Is there a gap in a qubit chain with the moves 0001 ↔ 0100 and 0010 ↔ 1000?

Each site of an infinite chain has the states |0⟩, |1⟩, and H = Σhᵢ, where hᵢ acts on 4 consecutive sites as P₁ + P₂ + P₃, with orthogonal projectors on
P₁: 2|0001⟩ − |0100⟩
P₂: 2|0010⟩ − 3|1000⟩
P₃: the span of |0110⟩, |1001⟩, |1011⟩
Bound Δ, the infimum of the positive spectrum over all finite defects and domain walls between zero-energy states.

All bounds are rounded outwards (lower ones down, upper ones up). The percentage width comes from the printed bounds, as does the percentage after “at least”, which is rounded down.

The moves conserve the count N(1). Up to period 3, the repeating patterns on which no term acts are 0, 1 and 01.

Upper bounds. H maps a finite defect in such patterns only to other shapes and positions of it, and any positive level among these is at least Δ (z is the Bloch phase per step, tried at ±1). A search of hundreds of defects for low levels gave these examples:
- …111 0000 111… and …111 00100 111… form a closed class, which travels in steps of 1. On it 65H = [[97,−30−26z⁻¹], [−30−26z,163]]. At z = 1 the lowest level is 1.
- …111 000 111…, …111 0010 111… and …111 0100 111… form a closed class, which stays in place. On it 65H = [[97,−30,−26], [−30,150,0], [−26,0,78]]. Here the lowest level is at most 0.8659, a root of 65x³ − 325x² + 496x − 228.
- …000 1 000… only hops, in steps of 2. On it 65H = 130 − 56z − 56z⁻¹. At z = 1 this is 18/65.

On 5 sites, h₁+h₂ splits the strings on which it acts into connected classes. Those with the lowest nonzero levels are:
00001 00100 10000: [[52,−26,0], [−26,33,−30], [0,−30,45]]/65, characteristic polynomial x(65x² − 130x + 61), eigenvalues 0, (65 − 2√65)/65, (65 + 2√65)/65
00010 01000: [[72,−56], [−56,58]]/65, characteristic polynomial 65x² − 130x + 16, eigenvalues (65 − 7√65)/65, (65 + 7√65)/65
00011 01001: [[4,−2], [−2,6]]/5, characteristic polynomial 5x² − 10x + 4, eigenvalues (5 − √5)/5, (5 + √5)/5
00101 10001 10100: [[20,−30,0], [−30,97,−26], [0,−26,13]]/65, characteristic polynomial x(65x² − 130x + 29), eigenvalues 0, (65 − 6√65)/65, (65 + 6√65)/65
00110 (and 7 more with this spectrum): 1
10010 11000: [[17,−6], [−6,9]]/13, characteristic polynomial 13x² − 26x + 9, eigenvalues (13 − 2√13)/13, (13 + 2√13)/13

On 7 sites, h₁+h₂+h₃+h₄ has these lowest classes:
0000001 0000100 0010000 1000000: [[52,−26,0,0], [−26,85,−56,0], [0,−56,78,−30], [0,0,−30,45]]/65, characteristic polynomial 4225x⁴ − 16900x³ + 20069x² − 7906x + 576, eigenvalues 0.0932, 0.630, 1.04, 2.24
0000010 0001000 0100000 (and 1 more with this spectrum): [[72,−56,0], [−56,130,−56], [0,−56,58]]/65, characteristic polynomial 4225x³ − 16900x² + 14804x − 2080, eigenvalues 0.173, 1.01, 2.82
0000101 0010001 0010100 1000001 1000100 1010000: [[72,−56,0,0,0,0], [−56,130,−26,−30,0,0], [0,−26,33,0,−30,0], [0,−30,0,97,−26,0], [0,0,−30,−26,130,−56], [0,0,0,0,−56,58]]/65, eigenvalues 0.0690, 0.497, 0.721, 1.37, …
0010101 1000101 1010001 1010100: [[20,−30,0,0], [−30,117,−56,0], [0,−56,110,−26], [0,0,−26,13]]/65, characteristic polynomial 4225x⁴ − 16900x³ + 15909x² − 2722x + 64, eigenvalues 0.0279, 0.183, 1.10, 2.69
1100101 1110001 1110100: [[85,−30,0], [−30,97,−26], [0,−26,13]]/65, characteristic polynomial (x − 1)(65x² − 130x + 9), eigenvalues (65 − 2√910)/65, 1, (65 + 2√910)/65

A short certificate, checked exactly, is M = 0.09{h₁,h₂} + 0.45{h₂,h₃} + 0.34{h₃,h₄} + 0.12{h₄,h₅} + 0.26{h₁,h₃} + 0.28{h₂,h₄} + 0.46{h₃,h₅} + 0.3{h₁,h₄} + 0.7{h₂,h₅} + {h₁,h₅} + ΣᵢΣ_P aᵢ(P) Pᵢ ≥ 0, where h = ΣP:
projector | a₁, a₂, a₃, a₄, a₅ | 1 − Σa
P₁ | 0.12, 0.2, 0.27, 0.11, 0.22 | 0.08
P₂ | 0.12, 0.09, 0.33, 0.19, 0.19 | 0.08
P₃ | 0.1, 0.5, 0.24, 0.03, 0.05 | 0.08
The anticommutators have total weight 1 at each distance up to 4, as in H², and farther terms commute and have products ≥ 0. So the translates of M add up to at most H² − 0.08H, and Δ ≥ 0.08.

Lower bounds. Let εₘ be the least nonzero level of m consecutive terms with open ends. Terms more than 3 apart commute, so their products are ≥ 0, and ‖h‖ ≤ 1. Squaring the block and adding its translates, as Knabe did, then gives Δ ≥ (mεₘ − 3²)/(m − 3), which no length below makes positive. More flexibly, a semidefinite program makes Σᵢⱼhᵢhⱼ/(m − |i − j|) − γΣhᵢ/m + Y⊗1 − 1⊗Y ≥ 0 on the block, where Y acts on the excited states of m − 1 terms, within each class of strings that they connect. Over all translates Y cancels and only distant products are missing, so H² ≥ γH and Δ ≥ γ.
m | largest matrix | εₘ ≥ | in the class of | unknowns in Y | γ | seconds
4 | 7 | 0.0279 | 0010101 | 82 | 0.186 | 0.2
5 | 10 | 0.0478 | 00010101 | 224 | 0.247 | 0.4
6 | 20 | 0.0429 | 001010101 | 608 | 0.2671 | 0.8
7 | 34 | 0.0531 | 0001010101 | 1674 | 0.276923 | 2
8 | 52 | 0.0505 | 00101010101 | – | not run | 0.2
9 | 74 | 0.0551 | 000101010101 | – | not run | 0.4

What mattered at m = 7. Each version of that inequality is limited by a worst block state (uncertified), whose products at distance 0, 1, … add up to about the best γ, in units of its energy. With Y = 0 it has 2, ≈0, 2, 25, <1, 48, 23% of its energy on successive terms, whereas Y forces equal shares.
version | % of its energy in the leading parts of h | products by distance | γ
Y = 0 | P₂: 72, P₁: 23, P₃: 5 | 1.000, −0.693, −0.355, −0.147, ≈0, ≈0, ≈0 | none
no products beyond distance 3 | P₂: 89, P₁: 11 | 1.000, −0.249, −0.829, 0.265 | 0.187
full | P₁: 72, P₂: 28 | 1.000, −0.372, −0.834, 0.483, ≈0, ≈0, ≈0 | 0.276923

So 0.276923 ≤ Δ ≤ 18/65, a width of under 0.001% of the upper bound. The level ε₉ ≤ 0.0552, with 1, 2, 1, 6, 1, 17, 2, 47, 23% of its energy on successive terms, lies at least 80% below Δ: the ends put it inside the bulk gap.